Exactly solvable pieces for the spin-1 Heisenberg model on the triangular lattice

Spins 1 sit on the infinite triangular lattice. Its 2D cell has one site (A), and A(1,0) is A shifted by (1,0) cells. Each cell's three bonds are equivalent, with J = 1: A–A(1,0), A–A(0,1), A–A(1,−1).
H = Σ J Sᵢ·Sⱼ counts each bond once, with ħ = 1. Bound the ground-state energy per site, e.

Decimal bounds are rounded outwards (lower ones down, upper ones up). Gaps and percentages come from the printed numbers.

Let c be the mean of ⟨S·S⟩ over the bonds. There are 3 bonds per site, so e = 3c. An operator inequality on a small piece, averaged over its symmetry copies, constrains c in any state. Minimizing e under such constraints gives a lower bound. A piece's sites are numbered as listed, and a sum of spins shares its letter with its quantum number.

Single bonds allow −2 ≤ c ≤ 1, so e ≥ −6, with the optimum c = −2.

Stars.
(a) On the six-arm star {A, A(1,0), A(−1,0), A(0,1), A(0,−1), A(1,−1), A(−1,1)}, K = S₂+…+S₇ and T = S₁+K give S₁·K = (1/2)T(T+1) − (1/2)K(K+1) − 1, with minimum −7 at (K, T) = (6, 5) (next −6 at (5, 4), then −5 at (4, 3)). Its six bonds give 6c ≥ −7, which the last optimum's −12 violates.
By (a), e = (1/2)(6c) ≥ −7/2, now at c = −7/6.

Simplices.
(b) On the triangle {A, A(1,0), A(0,1)}, T = S₁+S₂+S₃ gives S₁·S₂ + S₁·S₃ + S₂·S₃ = (1/2)T(T+1) − 3, with minimum −3 at T = 0 (next −2 at 1, then 0 at 2). Its three bonds give 3c ≥ −3, which the last optimum's −7/2 violates.
By (b), e = (3c) ≥ −3, now at c = −1.

Complete multipartite pieces.
(c) On the square {A, A(1,0), A(0,1), A(1,−1)} (opposite corners first), K = S₁+S₂, L = S₃+S₄ and T = K+L give K·L = (1/2)T(T+1) − (1/2)L(L+1) − (1/2)K(K+1), with minimum −6 at (K, L, T) = (2, 2, 0) (next −5 at (2, 2, 1)). Its four bonds give 4c ≥ −6, which the last optimum's −4 satisfies.
They gain nothing, as c = −1 still satisfies the one inequality kept for these pieces.

Pieces with weighted inner bonds.
(d) On the three-triangle windmill {A, A(1,0), A(0,1), A(−1,0), A(−1,1), A(0,−1), A(1,−1)}, K = S₂+S₃, L = S₄+S₅, M = S₆+S₇, N = K+L+M and T = S₁+N give 2S₁·N + S₆·S₇ + S₄·S₅ + S₂·S₃ = T(T+1) − N(N+1) + (1/2)M(M+1) + (1/2)L(L+1) + (1/2)K(K+1) − 8, with minimum −11 at (K, L, M, N, T) = (1, 1, 1, 3, 2), (1, 1, 2, 4, 3), (1, 2, 2, 5, 4) and (2, 2, 2, 6, 5) (next −10), up to swapping like groups of sites. Its nine bonds, counted with their weights, give 15c ≥ −11, which the last optimum's −15 violates.
By (d), e = (1/5)(15c) ≥ −11/5, now at c = −11/15.

Trial states give upper bounds.
Point the spins in a plane, and turn them by 120° and 240° per cell along the two axes. Then c = cos 120°, so e ≤ −3/2 = −1.5.
Put A up, reversing with each step along the second axis. Then 2 of 3 bonds are antiparallel, so c = −1/3 and e ≤ −1.
On each antiparallel bond, with i up and j down, now apply exp(−2iθ SˣᵢSʸⱼ), and write s = sin θ, u = cos θ. These gates commute, and a partner of spin S shortens a site's mean spin by u^(2S). Summing 2S over a site's partners gives m = 8. With g = uᵐ⁻¹, a gated bond's ⟨S·S⟩ is multiplied by gᵢgⱼ + s(gᵢ + gⱼ), and any other's by u^(2S) for each partner that its ends don't share:
  c = (1/3)u⁸ − (2/3)u¹⁴ − (4/3)su⁷
At s = 0.18, c ≈ −0.45108 and e ≤ −1.3532.
Or isolate the braced square {A, A(1,0), A(0,1), A(1,−1)}, repeated by (2,−2) and (1,1). Rotation-averaged ground states make all other bonds vanish. On {A, A(1,0), A(0,1), A(1,−1)}, K = S₃+S₄ and T = S₁+S₂+K give S₁·S₂ + S₁·K + S₂·K = (1/2)T(T+1) − (1/2)K(K+1) − 2, with minimum −5 at (K, T) = (2, 0). So e ≤ (−5)/4 = −5/4 = −1.25.

Each row keeps the pieces above it, except in the last column. Gaps run from the exact fractions above to the −3/2 of the coplanar state, relative to its magnitude.
pieces added | inequalities kept for these pieces (the strongest for each left side) | e ≥ | gap | e ≥ from these and single bonds
single bonds | 2 | −6.0000 | 300% | −6.0000
stars | 1 | −3.5000 | 133% | −3.5000
simplices | 1 | −3.0000 | 100% | −3.0000
complete multipartite pieces | 1 | −3.0000 | 100% | −4.5000
pieces with weighted inner bonds | 2 | −2.2000 | 47% | −2.2000
The last column also rests on:
  for complete multipartite pieces, e = (3/4)(4c) ≥ −9/2
Of the inequalities kept in all rows together, one isn't printed above, as no bound in the table needs it.

So −2.2000 ≤ e ≤ −1.5000.